Model of an ion on a combination sideband and a blue sideband with a Stark term: lowest level of a sector

A doublet (σz = ±1, σ₊ = σ₋† = |↑⟩⟨↓|) couples to untruncated oscillators a and b. In units of a's quantum,
H = a†a + b†b + 1.5σz + 0.25σz a†a + 0.1(abσ₊ + a†b†σ₋) + 0.8(a†σ₊ + aσ₋).
Enclose the lowest energy E among the states that H connects to |0,0,↓⟩ (no quanta in a, none in b).

Bounds are rounded outwards (lower ones down, upper ones up). Gaps, misses and percentage errors come from the printed numbers.

abσ₊ annihilates |0,0,↓⟩, and a†σ₊ and a†b†σ₋ alternately generate |0,0,↓⟩, |1,0,↑⟩, |2,1,↓⟩, |3,1,↑⟩, |4,2,↓⟩, …. In this chain d(n) = ⟨n|H|n⟩ and β(n) = ⟨n−1|H|n⟩², counting sites from 0.
|2j,j,↓⟩: d(2j) = 2j + j − 1.5 − 0.25(2j) = 2.5j − 1.5, β(2j) = 0.01j(2j).
|2j+1,j,↑⟩: d(2j+1) = (2j+1) + j + 1.5 + 0.25(2j+1) = 3.5j + 2.75, β(2j+1) = 0.64(2j+1).
Thus d = −1.5, 2.75, 1, 6.25, 3.5, 9.75, 6, 13.25, … and β = 0, 0.64, 0.02, 1.92, 0.08, 3.2, 0.18, 4.48, ….

For any weight q > 0, a link can lower the energy by at most qψ(n)² + (β/q)ψ(n−1)², by a completed square. So H ≥ diag R, with R(n) = d(n) − q(n) − β(n+1)/q(n+1) and q(0) = 0. The weights q(2j) = 2j and q(2j+1) = 1.6(2j+1) give
R(2j) = 2.5j − 1.5 − 2j − 0.4 = 0.5j − 1.9,
R(2j+1) = 3.5j + 2.75 − 1.6(2j+1) − 0.01(j+1) = 0.29j + 1.14.
So R = −1.9, 1.14, −1.4, 1.43, −0.9, … and E ≥ R(0) = −1.9.

Now keep sites 0 to 3 exact. Beyond site 3, R(n) ≥ R(4) = −0.9 ≥ x = −1.646, so there the pivots of H − x, eliminated inwards by p(n) = d(n) − x − β(n+1)/p(n+1), are at least q(n). From q(4) = 4, rounding down:
p(3): 7.896 − 0.08/4 → 7.876
p(2): 2.646 − 1.92/7.876 → 2.4022
p(1): 4.396 − 0.02/2.4022 → 4.3876
p(0): 0.146 − 0.64/4.3876 → 0.0001
All are positive, so E ≥ −1.646. The state ψ = (100, −18, 1) has Σψ² = 10325 and Σdψ² = −15000 + 891 + 1 = −14108, and the links subtract 2(1800√0.64 + 18√0.02) ≥ 2885, so ⟨H⟩ ≤ (−14108 − 2885)/10325 ≤ −1.6458.

The coupling lowers the level by S = d(0) − E ≈ 0.146. Each row is a separate certificate, whose pivots keep more digits than the worked ones.
last site kept | lower (pivots) | upper (chain cut there) | gap/S | time
1 | −1.64593 | −1.64560 | 0.0023 | 4 ms
2 | −1.645887 | −1.645842 | 3.1e-4 | 3 ms
3 | −1.645867568 | −1.645867498 | 4.8e-7 | 3 ms

The bound −1.9 misses by 174% of S, of which 39% is ⟨R⟩ − R(0) and 61% the dropped squares. Uncertified, ⟨a†a⟩ ≈ 0.0324, ⟨b†b⟩ ≈ 1.15e-4 and ⟨σz⟩ ≈ −0.936.

Second-order perturbation theory about site 0 gives −1.5 − 0.64/4.25 ≈ −1.650588, which is too low by 3.2% of S. Fourth order adds (0.64/4.25²)(0.64/4.25 − 0.02/2.5) ≈ 0.005052, and the sum, −1.645536, is too high by 0.23% of S.

With the couplings scaled by λ, new round weights, and the miss and S taken from each row's upper bound:
λ | bound from the least R | E | its miss/S
0.25 | −1.52500 | [−1.50940, −1.50939] | 166%
0.5 | −1.6000 | [−1.5374, −1.5373] | 168%
1.5 | −2.400 | [−1.817, −1.816] | 185%
2 | −3.100 | [−2.039, −2.038] | 197%
3 | −5.10 | [−2.60, −2.59] | 230%